Ground-state positivity for an Ising–XXZ model on a star with three arms

Each site has a spin ½ with Pauli matrices X, Y, Z, and a string is a product of these. Without a trial state, bound ⟨O⟩ from below in every ground state, for
  (a) H = −Z₁Z₂ − Z₁Z₃ − Z₁Z₄ + 2X₁X₃ + 2Y₁Y₃
    O = Z₁Z₂
  (b) H = 2Z₁Z₂ + Z₁Z₃ + 2Z₁Z₄ + 4X₁X₄ + 4Y₁Y₄
    O = −Y₁Y₄

Lower bounds are rounded down. Percentages come from the rounded numbers as printed.

(a) No operator A can lower a ground state's energy E₀, so ⟨A†[H, A]⟩ = ⟨A†(H − E₀)A⟩ ≥ 0. Write Re for the Hermitian part. Take
  A₁ = 4Y₂ − iZ₁X₂
    [H, A₁] = 8iZ₁X₂ − 2Y₂ − 4Y₁X₂X₃ + 4X₁X₂Y₃
    Re(A₁†[H, A₁]) = −16 + 34Z₁Z₂ − 4X₁X₃ − 4Y₁Y₃
Let W = 7Re(A₁†[H, A₁]), and compare it with O term by term:
operator | coefficient in W | in 238·O
Z₁Z₂ | 7·34 = 238 | 238
X₁X₃ | 7·(−4) = −28 | 0
Y₁Y₃ | 7·(−4) = −28 | 0
1 | 7·(−16) = −112 | 0
So 238·O = W + 112 + 28X₁X₃ + 28Y₁Y₃. As ⟨W⟩ ≥ 0 and no string's mean exceeds 1 in size, ⟨O⟩ ≥ (112 − 28 − 28)/238 = 4/17 ≥ 0.2352.

Numerically (uncertified) the least mean is 0.447, of which the bound proves 53%.

(b) A commutator with H has mean 0 in any eigenstate. Take
  A₁ = X₁ + 2iZ₁Y₄ − 4iY₁Z₄ − 5X₄
    [H, A₁] = 4iY₁Z₂ − 16X₁Z₂Z₄ + 2iY₁Z₃ − 8X₁Z₃Z₄ + 44iY₁Z₄ + 40X₄ − 32X₁ − 28iZ₁Y₄
    Re(A₁†[H, A₁]) = −464 − 68Z₁Z₂ − 32Z₂Z₄ − 34Z₁Z₃ − 16Z₃Z₄ − 392Z₁Z₄ + 400X₁X₄ − 472Y₁Y₄
  A₂ = 3X₄ + 3iY₁Z₄ + 2Z₁Z₂X₄ + Z₁Z₃X₄ + 5iZ₁Y₄ + 4X₁
    [H, A₂] = 12X₁Z₂Z₄ − 4X₄ + 8iZ₂Y₄ + 6X₁Z₃Z₄ + 4iZ₃Y₄ − 20iZ₁Y₄ − 28X₁ − 8iY₁Z₄
    Re(A₂†[H, A₂]) = −248 − 4Z₁Z₂ + 64Z₂Z₄ − 2Z₁Z₃ + 32Z₃Z₄ + 176Z₁Z₄ − 200X₁X₄ − 226Y₁Y₄ + 24Y₁Z₂Z₃Y₄ − 16Z₁Z₂Z₃Z₄
  i[H, X₁Z₂Y₄]/2 = −2Y₁Y₄ − Y₁Z₂Z₃Y₄ − 4Z₂Z₄ + 4Z₁Z₂, whose mean is 0
  i[H, X₁Z₃Y₄]/2 = −2Y₁Z₂Z₃Y₄ − Y₁Y₄ − 4Z₃Z₄ + 4Z₁Z₃, whose mean is 0
Let W = Re(A₁†[H, A₁]) + 2Re(A₂†[H, A₂]) + 19(i[H, X₁Z₂Y₄]/2) + 12(i[H, X₁Z₃Y₄]/2):
operator | in W | in 974·O
Y₁Y₄ | −472 + 2·(−226) + 19·(−2) + 12·(−1) = −974 | −974
Z₁Z₂ | −68 + 2·(−4) + 19·4 = 0 | 0
Z₂Z₄ | −32 + 2·64 + 19·(−4) = 20 | 0
Z₁Z₃ | −34 + 2·(−2) + 12·4 = 10 | 0
Z₃Z₄ | −16 + 2·32 + 12·(−4) = 0 | 0
Z₁Z₄ | −392 + 2·176 = −40 | 0
X₁X₄ | 400 + 2·(−200) = 0 | 0
Y₁Z₂Z₃Y₄ | 2·24 + 19·(−1) + 12·(−2) = 5 | 0
Z₁Z₂Z₃Z₄ | 2·(−16) = −32 | 0
1 | −464 + 2·(−248) = −960 | 0
So 974·O = W + 960 − 20Z₂Z₄ − 10Z₁Z₃ + 40Z₁Z₄ − 5Y₁Z₂Z₃Y₄ + 32Z₁Z₂Z₃Z₄. Thus ⟨O⟩ ≥ (960 − 20 − 10 − 40 − 5 − 32)/974 = 853/974 ≥ 0.8757.

Numerically the least mean is 0.936, of which the bound proves 94%.